A Delsarte–Yudin test of the roots of E₈ as a ground state of 1/(r² + 2) on S⁷

N = 240 classical particles lie on the unit sphere in ℝ⁸, and r is the chord between two. The energy E sums 1/(r² + 2) over all 28680 pairs, and E₀ is its minimum. The candidate is the roots of E₈, normalized.

Bounds are rounded outwards (lower ones down, upper ones up).

The Coxeter number is 30, so there are 8 × 30 roots. Each has its negative, 2 × 30 − 4 = 56 roots at 60°, as many at 120°, and the rest at 90°.

With t = x·y = 1 − r²/2, a pair has f(t) = 1/(4 − 2t). The zonal polynomials of S⁷ are P₁ = t, P₂ = (8t² − 1)/7, P₃ = (10t³ − 3t)/7, P₄ = (40t⁴ − 20t² + 1)/21, P₅ = (56t⁵ − 40t³ + 5t)/21, P₆ = (896t⁶ − 840t⁴ + 180t² − 5)/231, P₇ = (192t⁷ − 224t⁵ + 70t³ − 5t)/33, … Decimals are calculated from unrounded values, and then rounded.
t | partners n | f | P₂ | P₃ | P₄ | P₅
−1 | 1 | 1/6 | 1 | −1 | 1 | −1
−1/2 | 56 | 1/5 | 1/7 | 1/28 | −1/14 | 1/28
0 | 126 | 1/4 | −1/7 | 0 | 1/21 | 0
1/2 | 56 | 1/3 | 1/7 | −1/28 | −1/14 | −1/28
So E/N = ½ Σ n f = 923/30. The candidate's structure factors S_k = 1 + Σ n P_k are S₁ = 0, S₂ = 0, S₃ = 0, S₄ = 0, S₅ = 0, S₆ = 0, S₇ = 0, S₈ = 720/143, so it's a 7-design. Any configuration's S_k are sums of squares, and for h = Σ c_k P_k,
2E/N = 240c₀ − h(1) + Σ n (f − h) + Σ_(k≥1) c_k S_k.
A bound needs h ≤ f and c₁, c₂, … ≥ 0.

Equality needs h to touch f at each of the candidate's values of t, tangentially except at −1. That takes degree 6, which the design's strength covers. The divided differences of f at −1, −1/2, −1/2, 0, 0, 1/2, 1/2 start, order by order, with 1/6, 1/15, 2/75, 1/75, 1/150, 1/225, 2/675.
Newton's products expand as
t + 1 = 1 + P₁
(t + 1)(t + 1/2) = 5/8 + (3/2) P₁ + (7/8) P₂
(t + 1)(t + 1/2)² = 1/2 + (31/20) P₁ + (7/4) P₂ + (7/10) P₃
(t + 1)(t + 1/2)²t = 31/160 + (17/20) P₁ + (49/32) P₂ + (7/5) P₃ + (21/40) P₄
(t + 1)(t + 1/2)²t² = 17/160 + (1/2) P₁ + (35/32) P₂ + (11/8) P₃ + (21/20) P₄ + (3/8) P₅
(t + 1)(t + 1/2)²t²(t − 1/2) = 3/320 + (3/40) P₁ + (15/64) P₂ + (39/80) P₃ + (399/640) P₄ + (9/16) P₅ + (33/128) P₆
So h = 6203/24000 + (1219/9000) P₁ + (899/14400) P₂ + (59/2250) P₃ + (721/72000) P₄ + (1/300) P₅ + (11/14400) P₆. The slack f − h = (2/675)(t + 1)(t + 1/2)²t²(t − 1/2)²/(2 − t) is nonnegative on [−1, 1).

Hence E₀/N ≥ (240c₀ − h(1))/2 = (240 × 6203/24000 − 149/300)/2. Both slack sums vanish exactly on the candidate, so it is a ground state, and 30.766666 ≤ E₀/N ≤ 30.766667. Newton's products have no negative coefficient on P₁, P₂, …, so the proof works for every f with nonnegative derivatives: the candidate is universally optimal in Cohn and Kumar's sense.

Lower degrees give 29.81 (degree 1, contacts at −0.004), 30.45 (degree 2, contacts at −1, 0.118), 30.730 (degree 3, contacts at −0.364, 0.333), 30.7569 (degree 4, contacts at −1, −0.25, 0.4) and 30.76604 (degree 5, contacts at −0.573, −0.052, 0.482).